The vorticity at which a superconducting disc nucleates in a non-uniform field

The linearized Ginzburg–Landau operator H = (−i∇ − A)² − 16r² acts on the continuum disc r < 1, with ∂ψ/∂r = 0 at r = 1. The field is B = 4r², so A_φ = r³. Which angular factor e^(imφ) has the lowest level E, and what is E?

Bounds are rounded outwards (lower ones down, upper ones up). Gaps come from the printed numbers.

The enclosed flux is Φ = r⁴ quanta, and sector m has the potential (m − Φ)²/r² − 16r². Since 0 ≤ Φ ≤ 1, any m < 0 or m > 1 has a higher potential everywhere than the nearer of those two, and can't be lowest. Put x = r² and write the radial function as r^|m| f(x). For f > 0 obeying the boundary conditions, a sector's lowest level lies within the range of Hf/f (Barta). When its numerator and denominator are expanded in x^j(1 − x)^(n − j), with n the larger degree, Hf/f is a weighted mean of the ratios of their coefficients. Numerical solutions suggest separating the sectors at −8.2.

m = 0: Hf = −4x f″ − 4f′ − (16x − x³)f, with f′(1) = 0.
  f = 4 + 9x + x² − 5x³ + x⁴, f′ = 9 + 2x − 15x² + 4x³,
  Hf/f = (−36 − 80x + 36x² − 76x³ + 89x⁴ − 15x⁵ − 5x⁶ + x⁷)/(4 + 9x + x² − 5x³ + x⁴).
The ratios are −36/4 ≈ −9.00, −332/37 ≈ −8.97, −1200/139 ≈ −8.63, −2356/275 ≈ −8.57, −2715/311 ≈ −8.73, −1800/202 ≈ −8.91, −624/70 ≈ −8.91, −86/10 ≈ −8.60, all below −8.2.

m = 1: Hf = −4x f″ − 8f′ − (18x − x³)f, with f′(1) = −½f(1).
  f = 8 + 8x − 4x² − 3x³ + x⁴, f′ = 8 − 8x − 9x² + 4x³,
  Hf/f = (−64 − 48x + 62x⁴ − 22x⁵ − 3x⁶ + x⁷)/(8 + 8x − 4x² − 3x³ + x⁴).
The ratios are −64/8 ≈ −8.00, −496/64 ≈ −7.75, −1632/212 ≈ −7.70, −2960/377 ≈ −7.85, −3138/389 ≈ −8.07, −1900/233 ≈ −8.15, −597/75 ≈ −7.96, −74/10 ≈ −7.40, all above −8.2.

So the ground state has m = 0. Polynomials fitted to flatten Hf/f about the numerical energies, checked exactly, for it and for m = 1, which lies about 0.916 higher:
degree | E ≥ | E ≤ | m = 1 level ≥ | ≤ | E's gap/splitting | seconds
3 | −9.06 | −8.29 | −8.26 | −7.36 | 0.84 | 0.009
4 | −8.83 | −8.70 | −7.866 | −7.837 | 0.14 | 0.01
6 | −8.7685 | −8.7668 | −7.85201 | −7.85170 | 0.0019 | 0.02
8 | −8.767634 | −8.767621 | −7.8518568 | −7.8518550 | 1.4e-5 | 0.02
11 | −8.7676272342 | −8.7676272297 | −7.8518559153 | −7.8518559112 | 4.9e-9 | 0.04

The candidate sectors' lowest levels are about −8.768 (m = 0) and −7.852 (m = 1).

The lowest sector as B is scaled:
factor | m | lower | upper
0.3 | 0 | −9.0926 | −9.0925
0.55 | 0 | −9.0163 | −9.0162
0.85 | 0 | −8.8663 | −8.8662
1 | 0 | −8.7677 | −8.7676
1.1 | 0 | −8.6933 | −8.6932